Delsarte–Yudin bounds for 54 particles on the sphere S³ with the soft-core repulsion 1/(1 + (r/0.8)³)

N = 54 classical particles lie on the unit sphere in ℝ⁴, and r is the chord between two. The energy E sums 1/(1 + (r/0.8)³) over all 1431 pairs, and E₀ is its minimum. Particles may coincide.

Bounds are rounded outwards (lower ones down, upper ones up). Gaps and the slack on the trial come from the printed bounds, and shares of the slack are rounded so that they add up.

Write 1/(1 + (r/0.8)³) as f(t), with t = x·y = 1 − r²/2. The zonal polynomials of S³ are P₁ = t, P₂ = (4t² − 1)/3, P₃ = 2t³ − t, P₄ = (16t⁴ − 12t² + 1)/5, P₅ = (16t⁵ − 16t³ + 3t)/3, … By the addition theorem, each structure factor S_k = 1 + (1/27) Σ_pairs P_k(t) is a sum of squares. For h = Σ c_k P_k,
E = 1458 c₀ − 27 h(1) + Σ_pairs (f − h) + 27 Σ_(k≥1) c_k S_k,
so E₀ ≥ 1458 c₀ − 27 h(1) if h ≤ f and c₁, c₂, … ≥ 0. Numerically f = 0.229 + 0.331 P₁ + 0.268 P₂ + 0.159 P₃ + 0.0682 P₄ + 0.0139 P₅ − 0.0103 P₆ − 0.0166 P₇ − 0.0147 P₈ + … The negative P₆ term rules out h = f.

Linear programs find h, and interval arithmetic proves h ≤ f. The dual optimum (uncertified) gives a particle w partners at each contact point t, and its first negative S_k shows the least degree worth trying next.
degree | t (w) with w ≥ 0.01 | f(t) | lower bound | next S_k ≤ −0.002 (k ≤ 20) | seconds
1 | −0.019 (53) | 0.15 | 214.1 | S₂ = −17 | 0.07
2 | −1 (10.4), 0.221 (42.6) | 0.06, 0.208 | 256.5 | S₃ = −18 | 0.07
3 | −0.516 (25.9), 0.455 (27.1) | 0.088, 0.31 | 289.0 | S₄ = −8.8 | 0.05
4 | −1 (3.6), −0.303 (28.7), 0.55 (20.6) | 0.06, 0.108, 0.375 | 298.73 | S₅ = −8.9 | 0.08
5 | −0.866 (5.7), −0.316 (23.7), 0.447 (22.2), 1 (1.4) | 0.066, 0.107, 0.306, 1 | 300.958 | S₈ = −2.9 | 0.06
8 | −1 (1.3), −0.764 (5.6), −0.3 (22.5), 0.448 (22.1), 1 (1.4) | 0.06, 0.072, 0.109, 0.306, 1 | 300.991 | S₉ = −2.2 | 0.07
11 | −0.947 (3.2), −0.544 (8.2), −0.274 (17.7), 0.442 (22.4), 1 (1.5) | 0.062, 0.086, 0.112, 0.303, 1 | 301.019 | – | 0.08

The best of 300 descents puts the particles on 26 sites, to within r = 0.02: 2 sites holding 3 and 24 sites holding 2. Between sites t runs from −1 to 0.58. Its S_k start 0, 0.0020, 0, 0.024, 0, 4.6, 5.6, 1.2. Its verified energy gives 301.019 ≤ E₀ ≤ 301.480. Random positions average 327.45, so the correlation energy (the amount that the upper bound saves) is 25.97. Relative to the correlation energy, the gap is 336% at degree 1, 173% at 2, 48% at 3, 11% at 4, 2.0% at 5, 1.9% at 8 and 1.8% at 11.

A short certificate is exactly
h = 0.224936 + 0.31858 P₁ + 0.25005 P₂ + 0.13949 P₃ + 0.05484 P₄ + 0.0121 P₅,
with h ≤ f proved on 32 subintervals. It has h(1) = 0.999996 against f(1) = 1, so E₀ ≥ 300.956. Its slack on the trial is 0.524. From unrounded values, the S_k supply 9.4% of that, including S₂ (2.6%) and S₄ (6.8%). The table shares out the rest, assigning the trial's pairs to the nearest local minimum of f − h.
t | P₁, P₂, P₃, P₄, P₅ | f | h | pairs | share of slack
−0.866 | −0.866, 0.667, −0.433, 0.2, 0.0001 | 0.066307 | 0.066306 | 201 | 4.3%
−0.316 | −0.316, −0.2, 0.253, −0.008, −0.165 | 0.107068 | 0.107067 | 672 | 25.9%
0.447 | 0.447, −0.067, −0.268, −0.152, 0.066 | 0.305646 | 0.305645 | 528 | 60.4%
1 | 1, 1, 1, 1, 1 | 1.000000 | 0.999996 | 30 | under 0.1%

The same h gives E₀ ≥ 0.112468N² − 0.499998N for every N.
N | lower | trial's sites × occupancy | upper
52 | 278.113 | 1×3 + 24×2 + 1×1 | 278.729
53 | 289.422 | 1×3 + 25×2 | 290.000
54 | 300.956 | 2×3 + 24×2 | 301.480
55 | 312.715 | 3×3 + 23×2 | 313.373
56 | 324.699 | 4×3 + 22×2 | 325.485

Must particles come close? If all pairs have r ≥ r₀, h ≤ f is only needed there, and degree 20 gives E ≥ 301.125 for r₀ = 0.05, E ≥ 301.397 for r₀ = 0.1 and E ≥ 302.197 for r₀ = 0.2. The last exceeds the upper bound, so every ground state has a pair with r < 0.2.